Cutting a benzenoid C₃₄H₂₀ hydrocarbon of eight rings into fragments: lower bounds in the Hubbard model

The molecule is C₃₄H₂₀, with the SMILES c1ccc2c(c1)c1ccccc1c1c2c2ccccc2c2c3ccccc3c3ccccc3c21. Its 34 carbons, numbered in that order, have one π orbital each, and the 41 bonds are 1–2–3–4–5–6, 7–8–…–34, 1–6, 4–14, 5–7, 7–12, 13–34, 15–20, 21–34, 22–27 and 28–33. The Hamiltonian is H = −t Σ hᵢⱼ + U Σ nᵢ↑nᵢ↓, where hᵢⱼ = Σσ (c†ᵢσ cⱼσ + h.c.) hops along a bond. Here t = 1 and U = 2, so energies are in units of t.

We bound E₀, the lowest energy of this finite lattice model with 34 π electrons, using interacting pieces of at most six atoms.

Bounds are rounded outwards (lower ones down, upper ones up), unless marked “about”. Gaps and percentages come from the printed numbers.

From above, the best determinant found gives −31.332 and a matrix-product state of bond dimension 300 gives E₀ ≤ −33.423, with a hopping energy of −46.2. For a lower bound, put xᵢ = nᵢ − 1 and qᵢ = xᵢ²/2. Since Σxᵢ = 0, the on-site terms equal 2Σqᵢ. If H is cut into pieces, E₀ is at least the sum of their lowest eigenvalues, each taken over all electron numbers N and spins S (Anderson's bound).

Start with the hexagons. Each term is shared equally among those of the eight pieces that contain it. Like pieces share a row.

piece | how many | N, S | energy ≥
−(h₁₂ + h₁₆ + h₂₃ + h₃₄ + h₅₆) − (1/2)h₄₅ + 2(q₁ + q₂ + q₃ + q₆) + q₄ + q₅ | 5 | 6, 0 | −5.221
−(1/2)(h₄₅ + h₇,₁₂ + h₁₃,₁₄) − (h₄,₁₄ + h₅₇ + h₁₂,₁₃) + q₄ + q₅ + q₇ + q₁₂ + q₁₃ + q₁₄ | 3 | 6, 0 | −5.115

So E₀ ≥ −5×5.221 − 3×5.115 = −41.450. The pieces' ground states disagree: ⟨h₄₅⟩ is 0.62 in {4, 5, 7, 12, 13, 14} but 0.97 in {1, 2, 3, 4, 5, 6} (the symmetry-averaged trial state has 1.09). Moving a little of a term to the piece where it contributes the higher energy raises the sum.

The next table tunes the shares, then adds a free-electron piece that spans the whole graph (its minimum is −Σ|one-electron levels|), and then lets overlapping pieces trade terms Sᵢ·Sⱼ, xᵢxⱼ and longer hops that cancel in the sum.

pieces | how many | atoms in each | equal | tuned | free piece | trades | gap/hopping energy | seconds
bonds | 41 | 2 | −66.80 | −66.75 | −44.39 | −44.39 | 24% | 1.2
stars (an atom and its neighbours) | 34 | 3–4 | −41.02 | −38.08 | −37.81 | −37.80 | 9.5% | 2.2
connected triples | 62 | 3 | −45.65 | −43.48 | −39.34 | −39.22 | 13% | 4.6
hexagons | 8 | 6 | −41.45 | −41.27 | −37.29 | −37.10 | 8.0% | 7.8
connected sets of four | 113 | 4 | −46.39 | −37.75 | −37.43 | −36.10 | 5.8% | 52
bonds with all their neighbours | 41 | 4–6 | −41.33 | −37.53 | −37.18 | −35.01 | 3.4% | 53

For the bonds with all their neighbours, the three steps remove 48%, 4% and 27% of the equal shares' gap. The connected sets of four end above the hexagons, although the latter have up to six atoms. Without the free piece, the tuned bonds do worse than simply dropping U, which gives about −48.33.

Here is a whole certificate on the hexagons, with the shares from the column “free piece” rounded. Copies are images under the twofold symmetry of H. A piece's slack is its mean in the symmetry-averaged trial state less its bound.

piece | copies | N, S | energy ≥ | slack
−h₁₂ − 0.9(h₁₆ + h₂₃) − 0.6h₃₄ − 0.2h₄₅ − 0.5h₅₆ + 2(q₁ + q₂ + q₃ + q₆) + 1.6(q₄ + q₅) | 2 | 6, 0 | −3.262 | 0.305
−0.1(h₄₅ + h₅₇ + h₇,₁₂) − 0.2(h₄,₁₄ + h₁₂,₁₃ + h₁₃,₁₄) + 0.4(q₄ + q₅ + q₇ + q₁₂) + 1.1(q₁₃ + q₁₄) | 2 | 6, 0 | −0.547 | 0.406
−0.5h₇₈ − 0.2h₇,₁₂ − 0.9(h₈₉ + h₁₀,₁₁) − h₉,₁₀ − 0.6h₁₁,₁₂ + 1.6(q₇ + q₁₂) + 2(q₈ + q₉ + q₁₀ + q₁₁) | 2 | 6, 0 | −3.262 | 0.306
−0.2(h₁₃,₁₄ + h₁₃,₃₄ + h₁₄,₁₅ + h₂₀,₂₁ + h₂₁,₃₄) − 0.1h₁₅,₂₀ + 0.9(q₁₃ + q₁₄ + q₂₁ + q₃₄) + 0.3(q₁₅ + q₂₀) | 1 | 6, 0 | −0.718 | 0.400
−0.6(h₁₅,₁₆ + h₁₉,₂₀) − 0.2h₁₅,₂₀ − 0.9(h₁₆,₁₇ + h₁₈,₁₉) − h₁₇,₁₈ + 1.7(q₁₅ + q₂₀) + 2(q₁₆ + q₁₇ + q₁₈ + q₁₉) | 1 | 6, 0 | −3.362 | 0.359
−0.1(h₁₆ + h₂₃ + h₈₉ + h₁₀,₁₁ + h₁₆,₁₇ + h₁₈,₁₉ + h₂₃,₂₄ + h₂₅,₂₆ + h₂₉,₃₀ + h₃₁,₃₂) − 0.4(h₃₄ + h₁₁,₁₂ + h₁₅,₁₆ + h₁₉,₂₀ + h₂₂,₂₃ + h₃₂,₃₃) − 0.7(h₄₅ + h₇,₁₂ + h₁₅,₂₀ + h₂₂,₂₇ + h₂₈,₃₃) − 0.8(h₄,₁₄ + h₁₂,₁₃ + h₁₃,₃₄ + h₁₄,₁₅ + h₂₀,₂₁ + h₂₁,₂₂ + h₃₃,₃₄) − 0.5(h₅₆ + h₇₈ + h₂₆,₂₇ + h₂₈,₂₉) − 0.9(h₅₇ + h₂₇,₂₈) − 0.6(h₁₃,₁₄ + h₂₁,₃₄) | 1 | free | −19.161 | 1.166

So E₀ ≥ −2×3.262 − 2×0.547 − 2×3.262 − 0.718 − 3.362 − 19.161 = −37.383. The slacks of all copies add up to 3.959, which is this certificate's gap up to rounding, and 29% of that lies in the free piece. The best entry in the table of all the cuts gives −35.01 ≤ E₀ ≤ −33.423.